A particle in a polyiamond of 29 triangles

·· ·· ·· ·· ·· ·· ·· ▲A
·· ·· ·· ·· ▲B ▼C ▲D ▼E
▼F ▲G ▼H ▲I ▼J ▲K ▼L ▲M
▲N ▼O ▲P ▼Q ▲R ▼S ▲T ▼U
·· ·· ·· ▲V ▼W ▲X ▼Y ▲Z
·· ·· ·· ·· ·· ▼a ▲b ▼c

These equilateral triangles of side 1 are joined along their common edges. Bound the lowest eigenvalue λ₁ of the continuum −∇² with hard walls. Where is the particle?

Bounds are rounded outwards (lower ones down, upper ones up), and the tabulated levels μ are rounded down. Gaps come from the printed bounds.

The area is 29√3/4, so Faber–Krahn gives λ₁ ≥ 1.446. Along the three lattice directions, chord lengths ℓ are at most (5, 4, 4) in K, R and S; (5, 4, 3) in L and W; (4, 4, 3) in I, J, Q and T. Each chord costs at least π²/ℓ², |∇ψ|² is 2/3 of the three squared derivatives' sum, and no triangle, listed or not, has a smaller Σ1/ℓ² than the first, so λ₁ ≥ (2π²/3)(1/25 + 1/16 + 1/16) ≥ 1.085.

Crouzeix–Raviart functions are linear on each triangle and match only at edge midpoints. Their lowest level μ obeys μu = 16u − 4s, where s sums u over the other edges of an edge's two triangles. By Collatz–Wielandt, the largest s/u for any positive u on the 34 inner edges bounds μ from below:

edge | u | s | s/u ≤
AE | 6 | 21 | 3.500
BC | 20 | 46 + 24 = 70 | 3.500
BJ | 46 | 20 + 66 + 77 = 163 | 3.544
CD | 24 | 20 + 21 + 44 = 85 | 3.542
DE | 21 | 6 + 24 + 44 = 74 | 3.524
DL | 44 | 24 + 21 + 71 + 40 = 156 | 3.546
FG | 12 | 21 + 19 = 40 | 3.334
GH | 21 | 12 + 19 + 43 = 74 | 3.524
GO | 19 | 12 + 21 + 12 + 22 = 67 | 3.527
HI | 43 | 21 + 66 + 66 = 153 | 3.559
IJ | 66 | 46 + 43 + 66 + 77 = 232 | 3.516
IQ | 66 | 43 + 66 + 47 + 79 = 235 | 3.561
JK | 77 | 46 + 66 + 71 + 91 = 274 | 3.559
KL | 71 | 44 + 77 + 91 + 40 = 252 | 3.550
KS | 91 | 77 + 71 + 93 + 83 = 324 | 3.561
LM | 40 | 44 + 71 + 25 = 140 | 3.500
MU | 25 | 40 + 48 = 88 | 3.520
NO | 12 | 19 + 22 = 41 | 3.417
OP | 22 | 19 + 12 + 47 = 78 | 3.546
PQ | 47 | 66 + 22 + 79 = 167 | 3.554
QR | 79 | 66 + 47 + 93 + 75 = 281 | 3.557
RS | 93 | 91 + 79 + 75 + 83 = 328 | 3.527
RW | 75 | 79 + 93 + 37 + 56 = 265 | 3.534
ST | 83 | 91 + 93 + 48 + 62 = 294 | 3.543
TU | 48 | 25 + 83 + 62 = 170 | 3.542
TY | 62 | 83 + 48 + 53 + 36 = 220 | 3.549
VW | 37 | 75 + 56 = 131 | 3.541
WX | 56 | 75 + 37 + 53 + 34 = 199 | 3.554
XY | 53 | 62 + 56 + 34 + 36 = 188 | 3.548
Xa | 34 | 56 + 53 + 12 = 121 | 3.559
YZ | 36 | 62 + 53 + 13 = 128 | 3.556
Zc | 13 | 36 + 8 = 44 | 3.385
ab | 12 | 34 + 8 = 42 | 3.500
bc | 8 | 13 + 12 = 25 | 3.125

So μ ≥ 16 − 4×235/66 = 58/33, from IQ. Liu's bound 1/λ₁ ≤ 1/μ + (0.1893h)² allows for what such functions miss on triangles of side h. With h = 1 it gives λ₁ ≥ 1.653. From above, take a continuous piecewise linear ψ with these values on the lattice with h = 1/2, where dots lie on the wall:

                                 ·
                               ·   ·
                     ·   ·   ·   1   ·
                   ·   5   6   3   ·
 ·   ·   ·   ·   ·   9  12   9   ·
   ·   1   4   7  12  17  16   9   ·
     ·   3   7  13  18  20  15   7   ·
   ·   1   4   7  13  19  18  10   ·
 ·   ·   ·   ·   ·  12  15  11   ·
               ·   4   9  10   6   ·
             ·   ·   ·   5   5   3   ·
                       ·   2   2   ·
                         ·   ·   ·

With Σψ² = 4248 and Σψψ′ = 10931 over neighbouring pairs, λ₁ ≤ 32(12744 − 10931)/(12744 + 10931) ≤ 2.451. On finer meshes, the same two methods give:

h | edges | μ | lower | upper | gap/upper | time
1/2 | 155 | 2.068 | 2.030 | 2.438 | 17% | 9 ms
1/4 | 658 | 2.162 | 2.151 | 2.292 | 6.2% | 20 ms
1/8 | 2708 | 2.197 | 2.194 | 2.246 | 2.3% | 40 ms
1/16 | 10984 | 2.2109 | 2.210 | 2.230 | 0.90% | 0.5 s (also bounding λ₂ to λ₅)

Given λ₂ ≥ 4.46 from the last mesh, Lehmann–Goerisch with 2933 quartic functions narrows this to 2.219583 ≤ λ₁ ≤ 2.219660.

From the largest down, the probabilities in the best trial state, and in brackets those of the Crouzeix–Raviart eigenvector at h = 1 (both uncertified), are S 16.0% (14.1%), K 13.8% (11.4%), R 10.8% (12.1%), T 8.1% (7.7%), J 8.0% (7.3%), Q 6.6% (7.6%), L 6.0% (5.0%), I 6.0% (6.2%), Y 4.3% (4.7%), W 4.0% (6.0%), X 3.7% (4.2%), U 2.1% (1.7%) and the other 17 together 10.6% (12.0%).